An interlayer exciton in a magnetic field

The carriers' planes are d = 0.5 apart, so v = 1/√(r² + 0.25). In excitonic units the relative motion in the continuum plane has H = −½∇² + V, with V = −v + 0.0003125r² for equal masses and zero pseudomomentum in a field B = 0.05. Enclose E, the lowest level with angular momentum m = 0.

Bounds are rounded outwards (lower ones down, upper ones up), and coefficients so as to lower each tangent and raise the parabola. Gaps and percentages come from the printed numbers.

Near 0, v ≈ 2 − 4r², and far out v ≈ 1/r − 0.125/r³. Since V ≥ −1/r, the Coulomb level with no nodes, n = 1/2, gives E ≥ −1²/(2·0.5²) = −2. V is convex in 1/r, so it lies above its tangent at r = 0.58, −0.557 − 0.4347/r. Hence E ≥ −0.557 − 0.4347²/(2·0.5²) ≥ −0.935. V is concave in r², so it lies below the parabola −1.096 + 0.2279r² that touches at r = 1.2. Its frequency is ω = √0.4558, so E ≤ −1.096 + ω ≤ −0.42.

The positive function ψ = (r + 0.49)^(0.588) exp(−1.2r) has
  Hψ/ψ = V − 0.72 + 1.3056/(r + 0.49) + 0.121128/(r + 0.49)².
Interval arithmetic shows that this exceeds −0.703 everywhere, so by Barta's theorem E does too.
Some values, each from the unrounded v:
r | r·v | V | tangent | parabola | Hψ/ψ
0.04 | 0.0797 | −1.99 | −11.4 | −1.10 | 0.181
0.1 | 0.196 | −1.96 | −4.90 | −1.09 | −0.120
0.3 | 0.514 | −1.71 | −2.01 | −1.08 | −0.588
0.6 | 0.768 | −1.28 | −1.28 | −1.01 | −0.701
0.9 | 0.874 | −0.971 | −1.04 | −0.911 | −0.689
1 | 0.894 | −0.894 | −0.992 | −0.868 | −0.683
2 | 0.970 | −0.484 | −0.774 | −0.184 | −0.660
3 | 0.986 | −0.326 | −0.702 | 0.955 | −0.662
6 | 0.997 | −0.155 | −0.629 | 7.11 | −0.671

Temple's E ≥ ⟨H⟩ − variance/(ρ − ⟨H⟩) needs a floor ρ under all but one level of m = 0. The tangent at r = 2.3, with n = 3/2, gives −0.0143 − 0.9407²/(2·1.5²) ≥ −0.211. That is used as ρ. The trial φ = (1 + 1.3r)exp(−1.3r) has Hφ = (1.69 − 1.0985r)exp(−1.3r) + Vφ, so ⟨H⟩ ≈ 0.2817 − 0.9365 + 0.0006 = −0.6542, the first term being kinetic, with variance 0.00183. Subtracting 0.00183/0.443 gives E ≥ −0.6584.

Lehmann's and Ritz's bounds from (1 + αr)exp(−αr), with a geometric sequence of α chosen afresh in each row. The moments (uncertified) are Ritz's, and the variance is that of the mixture with the highest Temple bound. Gaps are relative to the last ⟨v⟩.
functions | first α | ratio | ⟨r⟩ | ⟨v⟩ | variance | lower | upper | gap/⟨v⟩ | seconds, given the α
1 | 1.3 | – | 1.20 | 0.937 | 0.0018 | −0.6584 | −0.6542 | 0.0044 | 0.02
2 | 1.4 | 3 | 1.12 | 0.973 | 7.3e-4 | −0.6557 | −0.6539 | 0.0019 | 0.02
3 | 1.2 | 1.5 | 1.17 | 0.954 | 4.1e-4 | −0.65567 | −0.65485 | 8.6e-4 | 0.02
5 | 0.9 | 1.5 | 1.17 | 0.954 | 7.7e-6 | −0.654891 | −0.654880 | 1.2e-5 | 0.03
8 | 1 | 1.3 | 1.17 | 0.954 | 1.7e-7 | −0.65488223 | −0.65488187 | 3.8e-7 | 0.05

So −0.65488223 ≤ E ≤ −0.65488187. Half of the variance comes from r < 0.45 with one function, and from r < 0.82 with 8. Relative to ⟨v⟩, the earlier lower bounds fall short of the best upper one by 141% (Coulomb), 29% (tangent) and 5.0% (Barta).

Varying B:
B | tangent | parabola | lower | upper
0.0175 | −0.935 | −0.421 | −0.65541 | −0.65540
0.035 | −0.935 | −0.421 | −0.65519 | −0.65518
0.05 | −0.935 | −0.42 | −0.65489 | −0.65488
0.07 | −0.936 | −0.42 | −0.65432 | −0.65431
0.14 | −0.935 | −0.417 | −0.65088 | −0.65087